Width of the second band of the optical superlattice −2.5 cos 2x − 2 cos 10x

An atom on the infinite line has H = −d²/dx² + V with V = −2.5 cos 2x − 2 cos 10x, of period π, in recoil units. Bound the width of band 2, counting the lowest as 1.

Bounds are rounded outwards (lower ones down, upper ones up). Percentages, and bounds on the width for this V, come from the printed numbers.

V is even, so by Floquet theory gap n lies between the levels aₙ and bₙ that grow out of cos nx and sin nx. Band 2 runs from max(a₁, b₁) to min(a₂, b₂), and bounding all four as below shows that these are b₁ and b₂. Adding the amplitudes gives V ≥ v = −4.5.

b₁ is the lowest level among sin x, sin 3x, sin 5x, …, where
V sin x = 1.25 sin x − 1.25 sin 3x + sin 9x − sin 11x
V sin 3x = −1.25 sin x − 1.25 sin 5x + sin 7x − sin 13x
V sin 5x = −1.25 sin 3x + sin 5x − 1.25 sin 7x − sin 15x
Twice the mean of f(H − E)g, for f and g up to sin 5x, is the matrix

  [2.25 − E, −1.25, 0]
  [−1.25, 9 − E, −1.25]
  [0, −1.25, 26 − E]

At E = 2.024 its pivots in Gaussian elimination (exact in sign) are 0.226, 0.0623 and −1.11. As one is negative, min–max gives b₁ < 2.024. On the omitted waves H − E ≥ q² + v − E, where q ≥ 7 is the wave number. So the Schur complement is at least the matrix minus Σ uuᵀ/(q² + v − E), with u each wave's column of couplings. For the lower bound take E = 2.001:

omitted | u | denominator
sin 7x | (0, 1, −1.25) | 49 − 4.5 − 2.001 = 42.499
sin 9x | (1, 0, 0) | 81 − 4.5 − 2.001 = 74.499
sin 11x | (−1, 0, 0) | 121 − 4.5 − 2.001 = 114.499
sin 13x | (0, −1, 0) | 169 − 4.5 − 2.001 = 162.499
sin 15x | (0, 0, −1) | 225 − 4.5 − 2.001 = 218.499

The entries that change are
(1, 1): 0.249 − 1/74.499 − 1/114.499 ≈ 0.226843
(2, 2): 6.999 − 1/42.499 − 1/162.499 ≈ 6.969316
(2, 3): −1.25 + 1.25/42.499 ≈ −1.220588
(3, 3): 23.999 − 1.5625/42.499 − 1/218.499 ≈ 23.957658

The pivots become 0.227, 0.0813 and 5.63. As none is negative, b₁ ≥ 2.001.

b₂ is the lowest level among sin 2x, sin 4x, sin 6x, …, where
V sin 2x = −1.25 sin 4x + sin 8x − sin 12x
V sin 4x = −1.25 sin 2x − 0.25 sin 6x − sin 14x
V sin 6x = −0.25 sin 4x − 1.25 sin 8x − sin 16x
Up to sin 6x the matrix is

  [4 − E, −1.25, 0]
  [−1.25, 16 − E, −0.25]
  [0, −0.25, 36 − E]

At E = 3.872 its pivots are 0.128, −0.0790 and 32.9. As one is negative, b₂ < 3.872. For the lower bound take E = 3.846:

omitted | u | denominator
sin 8x | (1, 0, −1.25) | 64 − 4.5 − 3.846 = 55.654
sin 12x | (−1, 0, 0) | 144 − 4.5 − 3.846 = 135.654
sin 14x | (0, −1, 0) | 196 − 4.5 − 3.846 = 187.654
sin 16x | (0, 0, −1) | 256 − 4.5 − 3.846 = 247.654

The entries that change are
(1, 1): 0.154 − 1/55.654 − 1/135.654 ≈ 0.1286601
(1, 3): 0 + 1.25/55.654 ≈ 0.0224602
(2, 2): 12.154 − 1/187.654 ≈ 12.1486710
(3, 3): 32.154 − 1.5625/55.654 − 1/247.654 ≈ 32.1218869

The pivots become 0.129, 0.00427 and 31.9. As none is negative, b₂ ≥ 3.846.

So 1.822 ≤ b₂ − b₁ ≤ 1.871. With other numbers of waves in each sector:

waves | b₁ | b₂ | uncertainty/width | time
1 | [1.67, 2.26] | [3.77, 4.01] | 45% | 3 ms
2 | [2.000, 2.026] | [3.846, 3.872] | 2.8% | 10 ms
3 | [2.001, 2.024] | [3.846, 3.872] | 2.7% | 5 ms
4 | [2.001, 2.024] | [3.8473, 3.8548] | 1.7% | 11 ms
5 | [2.0025, 2.0110] | [3.8473, 3.8548] | 0.87% | 14 ms
6 | [2.00284, 2.00307] | [3.847595, 3.847663] | 0.016% | 3 ms
7 | [2.0028516, 2.0028529] | [3.84759681, 3.84759779] | 0.00012% | 12 ms

The width therefore lies in [1.84474391, 1.84474619], about 61% of the free value 4 − 1. Against b₂ ≈ 3.84760, the upper bound from three waves, 3.87116, is 0.02356 too high and the lower one, 3.84604, is 0.00156 too low. Using the smallest denominator throughout would leave it 0.01217 too low. Aronszajn's projection of V − v on the same waves leaves it 0.00130 too low.

A band's Wannier function is centred on x = 0 if its two edges have the same parity, and on π/2 otherwise (Kohn, Zak). Certified with up to 24 waves, and rounded outwards:

band | bottom | top | centre
1 | a₀ ≥ −0.702 | a₁ ≤ −0.438 | 0
2 | b₁ ≥ 2.002 | b₂ ≤ 3.848 | 0
3 | a₂ ≥ 4.525 | a₃ ≤ 9.027 | 0
4 | b₃ ≥ 9.107 | a₄ ≤ 15.877 | π/2

Changing one amplitude:

amplitude of cos 10x | width of band 2
2 | [1.84, 1.85]
0 | [1.84, 1.85]
−1 | [1.84, 1.85]
−2 | [1.84, 1.85]
−4 | [1.83, 1.84]
−6 | [1.82, 1.83]